A one-dimensional complex A₂BC with contact forces

The real line holds two bosons A of mass 2 and charge −1, one particle B of mass 3 and charge 1 and one particle C of mass 2 and charge 1. H = Σpᵢ²/2mᵢ + Σgᵢⱼδ(xᵢ − xⱼ) over six pairs (ħ = 1), with the charges' products g(AA) = 1, g(AB) = −1, g(AC) = −1 and g(BC) = 1. Is A₂BC stable, and where is the bottom E of its spectrum?

Decimal bounds, including those on the margin of stability, are rounded outwards (lower ones down, upper ones up). Percentages come from the printed bounds.

A pair of reduced mass μ has the cusp exp(−κ|x|), with κ = −μg: κ(AA) = −1 × 1 = −1, κ(AB) = 1 × 6/5 = 6/5, κ(AC) = 1 × 1 = 1 and κ(BC) = −1 × 6/5 = −6/5. So AB is bound at −½ × 6/5 × 1 = −3/5 and AC is bound at −½ × 1 × 1 = −1/2.

Hall–Post: the internal kinetic energy is the sum of the pairs' relative ones with weights (mᵢ + mⱼ)/9, and each weight divides that pair's energy. Dropping the AA and BC repulsion leaves E ≥ −2 × (3/5)/(5/9) − 2 × (1/2)/(4/9) = −441/100 = −4.4100.

Barta: E is at least the least Hψ/ψ of any positive ψ. The product ψ of the six cusps cancels every δ, and decays in each gap at the rate a = Σκ of the pairs spanning it. With vᵢ = −∂ᵢ ln ψ/mᵢ, the six orderings up to reflection have
ordering | a | v | Hψ/ψ = −Σ½mv²
AABC | 6/5, 22/5, 4/5 | −3/5, −8/5, 6/5, 2/5 | −9/25 − 64/25 − 54/25 − 4/25 = −131/25
AACB | 6/5, 22/5, 6/5 | −3/5, −8/5, 8/5, 2/5 | −9/25 − 64/25 − 64/25 − 6/25 = −143/25
ABAC | 6/5, 0, 4/5 | −3/5, 2/5, −2/5, 2/5 | −9/25 − 6/25 − 4/25 − 4/25 = −23/25
ABCA | 6/5, 0, 6/5 | −3/5, 2/5, −3/5, 3/5 | −9/25 − 6/25 − 9/25 − 9/25 = −33/25
ACAB | 6/5, 0, 6/5 | −3/5, 3/5, −3/5, 2/5 | −9/25 − 9/25 − 9/25 − 6/25 = −33/25
BAAC | 6/5, 0, 4/5 | −2/5, 3/5, −2/5, 2/5 | −6/25 − 9/25 − 4/25 − 4/25 = −23/25
The least value, in AACB, proves E ≥ −143/25 = −5.7200. The rate between AB and AC is 0, so ψ is not normalizable and is no trial state.

The v need not be a gradient. Squaring ∂ᵢ + mᵢvᵢ proves E ≥ −max Σ½mv² whenever the separation speeds of two neighbours, before and after their exchange, add up to at least −2g: −2 for AA, 2 for AB, 2 for AC and −2 for BC. The optimum rounds to this, with v reversed and negated in mirror images.
ordering | v | Σ½mv²
AABC | −0.01, −1.01, 0.69, 0 | 1.73435
AACB | 0, −0.93, 0.93, 0 | 1.7298
ABAC | −0.93, −0.11, 0.19, 0.9 | 1.72915
ABCA | −0.78, 0.43, −0.57, 0.72 | 1.72905
ACAB | −0.92, −0.17, −0.03, 0.76 | 1.7426
BAAC | −0.62, 0.56, −0.44, 0.81 | 1.7399
In ABCA, for instance, AB has 1.21 + 0.79 = 2 with BACA, BC has −1 − 1 = −2 with ACBA and CA has 1.29 + 0.71 = 2 with ABAC. Hence E ≥ −1.7426.

For an upper bound, let the rate in a gap depend freely on the two groups that it separates: a = 1.5 for A–ABC, 1.6 for B–A₂C, 1.3 for C–A₂B, 3.7 for A₂–BC and 0.9 for AB–AC.
ordering | probability | v | Σ½mv² | contacts Σga
AABC | 0.0599 | −0.75, −1.1, 0.8, 0.65 | 3.155 | 1.5 − 3.7 + 1.3 = −0.9
AACB | 0.0487 | −0.75, −1.1, 1.05, 8/15 | 3.302 | 1.5 − 3.7 + 1.6 = −0.6
ABAC | 0.2465 | −0.75, 0.2, −0.2, 0.65 | 1.085 | −1.5 − 0.9 − 1.3 = −3.7
ABCA | 0.2136 | −0.75, 0.2, −0.3, 0.75 | 1.275 | −1.5 + 0.9 − 1.5 = −2.1
ACAB | 0.2002 | −0.75, 0.3, −0.35, 8/15 | 1.202 | −1.5 − 0.9 − 1.6 = −4
BAAC | 0.2311 | −8/15, 0.35, −0.2, 0.65 | 1.012 | −1.6 + 0.9 − 1.3 = −2
The unrounded entries give E ≤ −1.3426, and sums of 3, 8 and 24 such functions, with identical particles told apart and then symmetrized, give −1.3686, −1.4047 and −1.4211 (1.6 s).

Against E ≤ −1.4211, relative gaps are 210% for Hall–Post, 303% for Barta and 22% for the unrounded v, whose bound is −1.7338 (20 ms). Dropping the AA repulsion lowers that to −2.187. Dropping the BC repulsion lowers that to −2.140. Uncertified, the optimum's multipliers (and the trial state) give probability 0.160 (0.246) to ABAC, 0.141 (0.208) to ACAB and 0.202 (0.197) to ABCA, the trial state's three likeliest orderings, while ⟨δ⟩ is 0.12 (0.35) for AA, 0.97 (0.94) for AB, 0.86 (0.82) for AC and 0.06 (0.33) for BC.

The same bound on the fragments gives thresholds of −11/10 for AB + AC, at least −1.0103 for A + ABC, at least −1.0020 for C + A₂B, at least −0.8889 for B + A₂C and 0 for A₂ + BC. So A₂BC is stable, by at least 0.3211 and at most 0.6338, against AB + AC.